Quantum bond vibrations in a C₁₈H₁₂ skeleton with one four-membered ring, one five-membered ring, one seven-membered ring and one eight-membered ring

In a Su–Schrieffer–Heeger model without Coulomb terms, 18 π electrons in all, each of spin ½, move on 18 carbon atoms, bonded along 1–2–3–4–5–6–7–1, 3–6, 4–13–12–11–10–9–8–5, 10–18–17–16–15–14–11. The one-electron matrix h has −t on each of the 21 bonds, and each t is the coordinate of its own untruncated oscillator, with the potential (t − 1)²/κ and the quantum ω. In units of an unstrained bond's hopping, κ = 0.6 and ω = 0.05. Enclose the ground energy E, counted from the free oscillators' zero-point energy.

Bounds are rounded outwards (lower ones down, upper ones up), and both terms of a bond's energy are rounded so as to lower it. The tables' gaps come from the printed numbers.

At t = 1, det(x + h) = x²(x² − 2)(x³ − 4x − 2)(x³ + 2x² − 2x − 2)(x⁴ + x³ − 4x² − 2x + 3)(x⁴ − 3x³ − 2x² + 10x − 5). The occupied Hückel levels are −2.546, −2.214, −1.647, −1.576, −1.414, −1.170, −0.747, −0.648, 0, which before rounding give −23.926. A Lewis structure that doubles 1–7, 2–3, 4–13, 5–6, 8–9, 10–18, 11–12, 14–15, 16–17, at t = 1.6, gives E ≤ −9·2.6 = −23.4.

At any geometry the electrons' energy is at least −tr|X|, with X = h − μ, and tr|X| ≤ tr(A + XA⁻¹X)/2 for every matrix A > 0. That is quadratic in the t's, so H lies above a set of softened harmonic oscillators. For μ = 0 and a diagonal A, each atom adds −A/2. A bond gains −ct², with c the mean of 1/A on its two atoms, and its ground energy is −c/(1 − κc) + (ω/2)(√(1 − κc) − 1).
A = 2.1, as in McClelland's bound, gives E ≥ −18·1.05 − 21(0.6667 + 0.0039) = −32.9826. Better, take A = 2 on the twelve atoms with two bonds and 2.4 on the six atoms with three bonds:
eight bonds of type 2–2: c = 1/2, 1 − κc = 7/10, energy −0.7143 − 0.0041
eight bonds of type 2–3: c = 11/24, 1 − κc = 29/40, energy −0.6322 − 0.0038
five bonds of type 3–3: c = 5/12, 1 − κc = 3/4, energy −0.5556 − 0.0034
So E ≥ −(12·2 + 6·2.4)/2 − 8·0.7184 − 8·0.636 − 5·0.559 = −32.8302.

From above, relaxing the bonds to t = 1 + κp, with p the bond order, moves the levels to −3.33, −2.95, −2.26, −2.19, −1.89, −1.64, −1.08, −0.85, −0.16, at an elastic cost of 4.416. From the unrounded levels, that determinant gives E ≤ −28.266, and mixing in states with one phonon and one electron–hole pair gives E ≤ −28.305 (60 ms). The unrounded levels' HOMO–LUMO gap goes from 0 to 0.303. The tables give upper minus lower bound relative to the upper bound's gain over Hückel, here 4.379. The choice A = |X|, with μ at the Fermi level, makes the inequality exact at one geometry. At the relaxed one its diagonal is 1.77, 1.75, 1.96, 1.92, 1.88, 1.94, 1.76, 1.77, 1.69, 2.04, 2.04, 1.67, 1.76, 1.73, 1.79, 1.74, 1.79, 1.70. The first two rows are worked above, and the last bound is a separate certificate with a full matrix A.
A | E ≥ | gap
a number | −32.9826 | 107%
by number of bonds | −32.8302 | 103%
|X| with every t ≈ 1.34 | no bound: A is singular | undefined
|X| at the relaxed geometry | no bound: the oscillators are unstable | undefined
optimized (80 ms) | −28.571 | 6.1%

The optimized A leaves frequencies of 0.09 to 0.87 times ω. Against the determinant it loses 0.305, 30% of that in the potential's minimum and 70% in zero-point energy, while the phonon admixture gains 0.039. Uncertified:
bonds | relaxed t | mean t in the lower bound
1–2 | 1.30 | 1.38
1–7, 2–3 | 1.46 | 1.38
3–4, 3–6 | 1.21 | 1.25
4–5 | 1.19 | 1.24
4–13 | 1.46 | 1.35
5–6 | 1.38 | 1.25
5–8 | 1.30 | 1.35
6–7 | 1.29 | 1.38
8–9 | 1.46 | 1.40
9–10 | 1.26 | 1.32
10–11 | 1.22 | 1.25
10–18 | 1.44 | 1.35
11–12 | 1.44 | 1.32
11–14 | 1.26 | 1.35
12–13 | 1.29 | 1.40
14–15 | 1.48 | 1.39
15–16 | 1.29 | 1.37
16–17 | 1.46 | 1.37
17–18 | 1.30 | 1.39

one change | range of relaxed t | E ≥, relaxed A | E ≥, optimized A | E ≤ | gap
ω = 0.03 | as above | unstable | −28.485 | −28.290 | 4.5%
ω = 0.3 | as above | unstable | −29.431 | −28.457 | 21%
ω = 0.5 | as above | unstable | −29.990 | −28.552 | 31%
ω = 1 | as above | unstable | −31.213 | −28.735 | 52%
κ = 0.1 | 1.03 to 1.07 | unstable | −24.758 | −24.651 | 15%
κ = 0.2 | 1.06 to 1.15 | unstable | −25.529 | −25.376 | 11%
κ = 0.3 | 1.10 to 1.23 | unstable | −26.291 | −26.104 | 8.6%
κ = 1.2 | 1.34 to 2.03 | unstable | −33.209 | −32.833 | 4.2%
κ = 1.5 | 1.39 to 2.33 | unstable | −35.587 | −35.175 | 3.7%